Positive operators on three qubits: is (A + B)² ≥ A²?

X, Y, Z are Pauli matrices, and a string is a product of them. Show that A and B are nonnegative, and decide whether (A + B)² ≥ A², as it would be for numbers.
  (a) A = 3 − X₁ + Z₃; B = 6 − 2Z₁Z₃ + 4X₂Z₃
  (b) A = 4 + 3X₁ + Z₃; B = 4 + 2Z₁Z₃ − 2X₂Z₃
  (c) A = 5 − 4X₁ + Z₃; B = 5 + 3Z₁Z₃ − X₂Z₃
  (d) A = 2 − X₁ + Z₃; B = 2 − Z₁Z₃ − X₂Z₃

Bounds are rounded outwards (lower ones down, upper ones up).

(a) A sum Σ aP of mutually anticommuting strings squares to Σ a², so it is at least −√(Σ a²). Splitting the terms into such groups,
  −X₁ + Z₃ ≥ −2 (term by term)
and A ≥ 1. Likewise
  −2Z₁Z₃ + 4X₂Z₃ ≥ −6 (term by term)
and B ≥ 0. If A and B commuted, that would settle it. But AB − BA = −4iY₁Z₃.

Anticommuting pairs drop out of the symmetric product: AB + BA = 36 − 8X₁X₂Z₃ − 12X₁ − 4Z₁ + 8X₂ + 12Z₃ − 12Z₁Z₃ + 24X₂Z₃, and B² = 56 − 16Z₁X₂ − 24Z₁Z₃ + 48X₂Z₃. The question is whether M = (A + B)² − A² = AB + BA + B² = 92 + 4H is nonnegative, where H = −2X₁X₂Z₃ − 3X₁ − Z₁ + 2X₂ + 3Z₃ − 9Z₁Z₃ + 18X₂Z₃ − 4Z₁X₂.

Take these blocks side by side (unnormalized, with Z = 1 on ↑):
  |↑⟩ + 6|↓⟩ on site 1, with ⟨X₁⟩ = 12/37, ⟨Z₁⟩ = −35/37
  |↑↓⟩ + |↓↓⟩ on sites 2 and 3, with ⟨X₂⟩ = 1, ⟨Z₃⟩ = ⟨X₂Z₃⟩ = −1
A term's mean is the product of its parts' means in the blocks. This gives ⟨H⟩ = −2·(12/37)·(−1) − 3·(12/37) + 35/37 + 2 + 3·(−1) − 9·(−35/37)·(−1) + 18·(−1) − 4·(−35/37) = −855/37 ≤ −23.1081. Then ⟨M⟩ = 92 + 4·(−855/37) = −16/37 ≤ −0.4324, so the inequality is false. M's least eigenvalue (uncertified) is about −0.492.

(b) Grouping the terms,
  3X₁ + Z₃ ≥ −4 (term by term)
and A ≥ 0. Likewise
  2Z₁Z₃ − 2X₂Z₃ ≥ −4 (term by term)
and B ≥ 0. But AB − BA = −12iY₁Z₃.

Now AB + BA = 32 − 12X₁X₂Z₃ + 24X₁ + 4Z₁ − 4X₂ + 8Z₃ + 16Z₁Z₃ − 16X₂Z₃, and B² = 24 − 8Z₁X₂ + 16Z₁Z₃ − 16X₂Z₃. The question is whether M = AB + BA + B² = 56 + 4H is nonnegative, where H = −3X₁X₂Z₃ + 6X₁ + Z₁ − X₂ + 2Z₃ + 8Z₁Z₃ − 8X₂Z₃ − 2Z₁X₂.

Take these blocks side by side:
  4|↑↓⟩ − |↓↓⟩ on sites 1 and 3, with ⟨X₁⟩ = −8/17, ⟨Z₁⟩ = 15/17, ⟨Z₃⟩ = −1, ⟨X₁Z₃⟩ = 8/17, ⟨Z₁Z₃⟩ = −15/17
  |↑⟩ − |↓⟩ on site 2, with ⟨X₂⟩ = −1
This gives ⟨H⟩ = −3·(8/17)·(−1) + 6·(−8/17) + 15/17 + 1 + 2·(−1) + 8·(−15/17) − 8·(−1)·(−1) − 2·(15/17)·(−1) = −252/17 ≤ −14.8235. Then ⟨M⟩ = 56 + 4·(−252/17) = −56/17 ≤ −3.2941, so the inequality is false. M's least eigenvalue is about −3.324.

(c) Grouping the terms,
  −4X₁ + Z₃ ≥ −5 (term by term)
and A ≥ 0. Likewise
  3Z₁Z₃ − X₂Z₃ ≥ −4 (term by term)
and B ≥ 1. But AB − BA = 24iY₁Z₃.

Now AB + BA = 50 + 8X₁X₂Z₃ − 40X₁ + 6Z₁ − 2X₂ + 10Z₃ + 30Z₁Z₃ − 10X₂Z₃, and B² = 35 − 6Z₁X₂ + 30Z₁Z₃ − 10X₂Z₃. The question is whether M = AB + BA + B² = 85 + 2H is nonnegative, where H = 4X₁X₂Z₃ − 20X₁ + 3Z₁ − X₂ + 5Z₃ + 30Z₁Z₃ − 10X₂Z₃ − 3Z₁X₂.

Take these blocks side by side:
  3|↑↓⟩ + |↓↓⟩ on sites 1 and 3, with ⟨X₁⟩ = 3/5, ⟨Z₁⟩ = 4/5, ⟨Z₃⟩ = −1, ⟨X₁Z₃⟩ = −3/5, ⟨Z₁Z₃⟩ = −4/5
  |↑⟩ − |↓⟩ on site 2, with ⟨X₂⟩ = −1
This gives ⟨H⟩ = 4·(−3/5)·(−1) − 20·(3/5) + 3·(4/5) + 1 + 5·(−1) + 30·(−4/5) − 10·(−1)·(−1) − 3·(4/5)·(−1) = −214/5 = −42.8. Then ⟨M⟩ = 85 + 2·(−42.8) = −0.6, so the inequality is false. M's least eigenvalue is about −0.689.

(d) Grouping the terms,
  −X₁ + Z₃ ≥ −2 (term by term)
and A ≥ 0. Likewise
  −Z₁Z₃ − X₂Z₃ ≥ −2 (term by term)
and B ≥ 0. But AB − BA = −2iY₁Z₃.

Now AB + BA = 8 + 2X₁X₂Z₃ − 4X₁ − 2Z₁ − 2X₂ + 4Z₃ − 4Z₁Z₃ − 4X₂Z₃, and B² = 6 + 2Z₁X₂ − 4Z₁Z₃ − 4X₂Z₃. The question is whether M = AB + BA + B² = 14 + 2H is nonnegative, where H = X₁X₂Z₃ − 2X₁ − Z₁ − X₂ + 2Z₃ − 4Z₁Z₃ − 4X₂Z₃ + Z₁X₂.

Take these blocks side by side:
  |↑↓⟩ + 4|↓↓⟩ on sites 1 and 3, with ⟨X₁⟩ = 8/17, ⟨Z₁⟩ = −15/17, ⟨Z₃⟩ = −1, ⟨X₁Z₃⟩ = −8/17, ⟨Z₁Z₃⟩ = 15/17
  |↑⟩ − |↓⟩ on site 2, with ⟨X₂⟩ = −1
This gives ⟨H⟩ = (−8/17)·(−1) − 2·(8/17) + 15/17 + 1 + 2·(−1) − 4·(15/17) − 4·(−1)·(−1) + (−15/17)·(−1) = −123/17 ≤ −7.2352. Then ⟨M⟩ = 14 + 2·(−123/17) = −8/17 ≤ −0.4705, so the inequality is false. M's least eigenvalue is about −0.472.